The magnetization curve of a spin-½ Heisenberg strip with five sites, one triangle and one pentagon per cell

Each cell n ∈ ℤ has spins aₙ, bₙ, cₙ, dₙ and fₙ of length ½ (ħ = 1), and

H = H₀ − h Sᶻ_total, with H₀ = Σₙ [aₙ·bₙ + aₙ·cₙ + aₙ·dₙ + dₙ·aₙ₊₁ + bₙ·cₙ + cₙ·fₙ + fₙ·aₙ₊₁].

Bound M, the ground state's Sᶻ per cell, for h ≥ 0.

Bounds on energies, M and h are rounded outwards (lower ones down, upper ones up). Widths come from the printed bounds.

Let e(h) be the ground-state energy per cell. At h = 2.75, the translates of

K = a₁·b₁ + a₁·c₁ + a₁·d₁ + d₁·a₂ + b₁·c₁ + c₁·f₁ + f₁·a₂ − 1.6 aᶻ₁ − 1.15 aᶻ₂ − 2.75 bᶻ₁ − 2.75 cᶻ₁ − 2.75 dᶻ₁ − 2.75 fᶻ₁

add up to H. The lowest sectors of K begin at −3.474 for total Sᶻ = 0 (20 states), −5.4192 for 1 (15), −5.4193 for 2 (6) and −5.125 for 3 (1). So e(2.75) ≥ −5.420.

Below, L ≤ e comes in the same way from clusters of up to ten spins, with the best added operator that cancels between translates. These are separate certificates, which are not printed, and L(2.75) = −5.4015 improves on the bound from K. A matrix-product state with ⟨H₀⟩ ≤ ε and magnetization m (both rounded safely) gives e ≤ U = ε − hm, rounded up. Reversing all spins shows that M ≥ 0 for h > 0. A ground state at h is a trial state at h′, so (h′ − h)M ≤ U(h) − L(h′), and the best h′ on each side gives the last column. A cluster certificate proves M = 2.5 for h > 3.225.

h | ε | m | U | L | proved M
0 | −2.2062 | 0.5 | −2.2062 | −2.24 | within ±0.54
0.25 | −2.2062 | 0.5 | −2.3312 | −2.36 | 0.36 to 0.56
0.5 | −2.2062 | 0.5 | −2.4562 | −2.485 | 0.43 to 0.62
0.75 | −2.2062 | 0.5 | −2.5812 | −2.611 | 0.45 to 0.94
1 | −1.638 | 1.1562 | −2.7942 | −2.816 | 0.73 to 1.43
1.25 | −1.2746 | 1.5 | −3.1496 | −3.1516 | 1.33 to 1.51
1.5 | −1.2746 | 1.5 | −3.5246 | −3.5262 | 1.4920 to 1.5016
1.75 | −1.2746 | 1.5 | −3.8996 | −3.9011 | 1.4960 to 1.5019
2 | −1.2746 | 1.5 | −4.2746 | −4.2761 | 1.4973 to 1.5026
2.25 | −1.2746 | 1.5 | −4.6496 | −4.6511 | 1.4980 to 1.5038
2.5 | −1.2746 | 1.5 | −5.0246 | −5.0264 | 1.4984 to 1.5076
2.75 | −1.2746 | 1.5 | −5.3996 | −5.4015 | 1.49 to 1.86
3 | 0.0404 | 1.9571 | −5.8309 | −5.863 | 1.71 to 2.18
3.25 | 1.75 | 2.5 | −6.375 | −6.375 | 2.5

The trial states stay at m ≈ 1/2 (1/5 of saturation) from h = 0 to 0.75, but with U − L up to 0.0338 there, M is held only loosely. The trial state at h = 0 has, averaged over n, ⟨aᶻₙ⟩ = −0.255, ⟨bᶻₙ⟩ = 0.317, ⟨cᶻₙ⟩ = −0.153, ⟨dᶻₙ⟩ = 0.347, ⟨fᶻₙ⟩ = 0.245, ⟨aₙ·bₙ⟩ = −0.255, ⟨aₙ·cₙ⟩ = 0.063, ⟨aₙ·dₙ⟩ = −0.375, ⟨dₙ·aₙ₊₁⟩ = −0.374, ⟨bₙ·cₙ⟩ = −0.441, ⟨cₙ·fₙ⟩ = −0.518 and ⟨fₙ·aₙ₊₁⟩ = −0.305.

The trial energy −1.2746 − 1.5h exceeds L(1.25) by at most 0.002 and L(2.75) by at most 0.0019, so 1.5 − 0.002/(h − 1.25) ≤ M ≤ 1.5 + 0.0019/(2.75 − h) in between. For 1.625 ≤ h ≤ 2.375, this keeps M within 1.494 to 1.506, where 3/2 is 3/5 of saturation. The trial state at h = 1.25 has, averaged over n, ⟨aᶻₙ⟩ = −0.308, ⟨bᶻₙ⟩ = 0.472, ⟨cᶻₙ⟩ = 0.436, ⟨dᶻₙ⟩ = 0.453, ⟨fᶻₙ⟩ = 0.446, ⟨aₙ·bₙ⟩ = −0.317, ⟨aₙ·cₙ⟩ = −0.409, ⟨aₙ·dₙ⟩ = −0.294, ⟨dₙ·aₙ₊₁⟩ = −0.294, ⟨bₙ·cₙ⟩ = 0.245, ⟨cₙ·fₙ⟩ = 0.177 and ⟨fₙ·aₙ₊₁⟩ = −0.385.

At h = 2, the rows 1.25 and 2.75 give (−3.1516 + 4.2746)/0.75 ≤ M ≤ (−4.2746 + 5.4015)/0.75. That interval depends on the cluster (a run of sites in the order a₁, b₁, c₁, d₁, f₁, a₂, …) as follows.

best of up to three clusters of each length, by the sum of both L | L(1.25) | L(2.75) | M(2) | width, as a part of saturation | time
a₁…a₂ | −3.398 | −5.42 | 1.16 to 1.53 | 15% | 0.1 s
c₁…d₂ | −3.194 | −5.535 | 1.44 to 1.69 | 10% | 0.2 s
a₁…c₂ | −3.246 | −5.4091 | 1.37 to 1.52 | 6.0% | 0.5 s
c₁…a₃ | −3.1518 | −5.4039 | 1.4970 to 1.5058 | 0.35% | 1 s
first table (up to 10 spins) | −3.1516 | −5.4015 | 1.4973 to 1.5026 | 0.21% | 8 s

The rounded table can't prove an exactly flat plateau, but it limits how wide one can be. A state of magnetization M has ⟨H₀⟩ ≥ L + hM for every row of the first table. To be a ground state it must lie at or below every trial energy, which is possible only between the fields listed here for chosen values of M.

M | ⟨H₀⟩ ≥ | lowest h | highest h
1/2 | −2.235 | 0 | (−1.638 + 2.235)/(1.1562 − 0.5) ≤ 0.91
3/2 | −1.2761 | (−1.2761 + 1.638)/(1.5 − 1.1562) ≥ 1.05 | (0.0404 + 1.2761)/(1.9571 − 1.5) ≤ 2.89